Closed-walk bounds for the Γ-matrix Kitaev model on a four-coordinated tetragonal net, K = (3, 2)

Spins 3/2, each with five anticommuting Hermitian matrices Γ that square to 1, sit on an infinite four-coordinated tetragonal net. Its 3D cell has four sites (A1 to A4), and A4(0,0,1) is A4 shifted by (0,0,1) cells. Each cell's eight bonds form two symmetry classes:
class 1, K₁ = 3: A1–A2, A1–A4(0,0,1), A2–A3, A3–A4 (making chains)
class 2, K₂ = 2: A1–A2(0,−1,−1), A1–A4(1,0,1), A2–A3(1,0,−1), A3–A4(0,1,0) (making chains)
A site uses a different Γ for each of its bonds in H = Σ K ΓᵢΓⱼ. Bound the ground-state energy per site, e, without assuming a flux sector.

Bounds are rounded outwards (lower ones down, upper ones up). Gaps come from the printed bounds.

Kitaev's mapping turns H into free Majorana fermions with conserved bond signs uᵢⱼ = −uⱼᵢ = ±1. For the best signs, e = −⟨|ε|⟩/2, averaged over the eigenvalues ε of Mᵢⱼ = iKuᵢⱼ. Row sums show |ε| ≤ 10. The moments μₙ = ⟨εⁿ⟩ count closed walks, and odd loops cancel against their reverses. Let w₁, w₂, w₃ be the mean product of iu around these loops, from −1 (π flux) to 1:
w₁: A1–A4(0,0,1)–A3(0,0,1)–A2(0,0,1)–A3(1,0,0)–A2(1,0,0)–A1(1,0,0)–A4(1,0,1), two octagons a cell
w₂: A2–A3–A4(0,1,0)–A3(0,1,0)–A2(0,1,0)–A3(1,1,−1)–A4(1,1,−1)–A3(1,0,−1), four octagons a cell
w₃: A1–A2–A1(0,1,1)–A4(0,1,2)–A3(0,0,2)–A2(0,0,2)–A3(1,0,1)–A4(1,0,1), four octagons a cell
With ΣK² = 26 at A1,
  μ₂ = 26
  μ₄ = 1158
  μ₆ = 60788
  μ₈ = 3467782 + 23328w₁ + 20736w₂ + 20736w₃
  μ₁₀ = 208179036 + 4257360w₁ + 4043520w₂ + 4043520w₃ + 3713760v
where −1 ≤ v ≤ 1 averages the 68 further loops a cell that 10 steps can trace.

Cauchy–Schwarz gives e ≥ −√μ₂/2 ≥ −2.5496. An even polynomial that touches t = |ε| from above at 3 and 7 uses more:
  53361 + 9223t² − 137t⁴ + t⁶ − 42000t = (t − 3)²(t − 7)²(121 + 20t + t²) ≥ 0.
Averaging gives 42000⟨|ε|⟩ ≤ 195301 for any flux. So e ≥ −195301/84000 > −2.3251.

For a trial sector, take u = 1 along each bond as listed, but −1 on A2–A3, A1(0,1,0)–A2(0,1,0), A2(0,1,0)–A3(1,1,−1) and A3(0,1,0)–A4(0,2,0), repeated by (1,1,0), (1,−1,−1) and (0,0,1). Then w₁ = 0, w₂ = −1 and w₃ = −1, and this sector has μ₄ = 1158 and μ₆ = 60788. Hölder's inequality gives e ≤ −√(μ₂³/μ₄)/2 ≤ −1.9479, and polynomials under |ε| of degree 8, 12 and 32 give −2.1481, −2.2136 and −2.2592. An uncertified band sum is −2.2655.

Any even polynomial above |ε| on [0, 10] bounds e from below once every loop is given its worst flux. A linear program picks one of each degree, and Sturm's theorem checks it. The last two columns describe the uncertified optimum, and like the gap they use the loop relations.
degree | loop types | e ≥ | with loop relations | relative gap to −2.2592 | touches at t | w₁, w₂, w₃
2 | 0 | −2.5496 | −2.5496 | 13% | 5.1 | –
4 | 0 | −2.4332 | −2.4332 | 7.7% | 4.4, 10.0 | –
6 | 0 | −2.3210 | −2.3210 | 2.7% | 3.0, 7.4 | –
8 | 3 | −2.3106 | −2.3106 | 2.3% | 2.8, 7.2, 10.0 | −1, −1, −1
10 | 14 | −2.3040 | −2.2885 | 1.3% | 2.4, 5.9, 8.0 | −0.48, −0.48, −0.48
12 | 50 | −2.3040 | −2.2847 | 1.1% | 2.3, 5.7, 7.9, 10.0 | −0.35, −0.36, −0.36
14 | 269 | −2.3040 | −2.2829 | 1.0% | 2.2, 5.5, 7.5, 8.6 | −0.33, −0.33, −0.33
The 7600 loop relations at degree 14 are among the linear inequalities that follow when two loops' signs fix that of a third.

The best lower bound is the table's entry for degree 14 with loop relations, from a separate polynomial that isn't printed. So −2.2829 ≤ e ≤ −2.2592. The 0.0237 between the bounds is too wide for this energy argument to fix the sign of w₁, w₂ or w₃.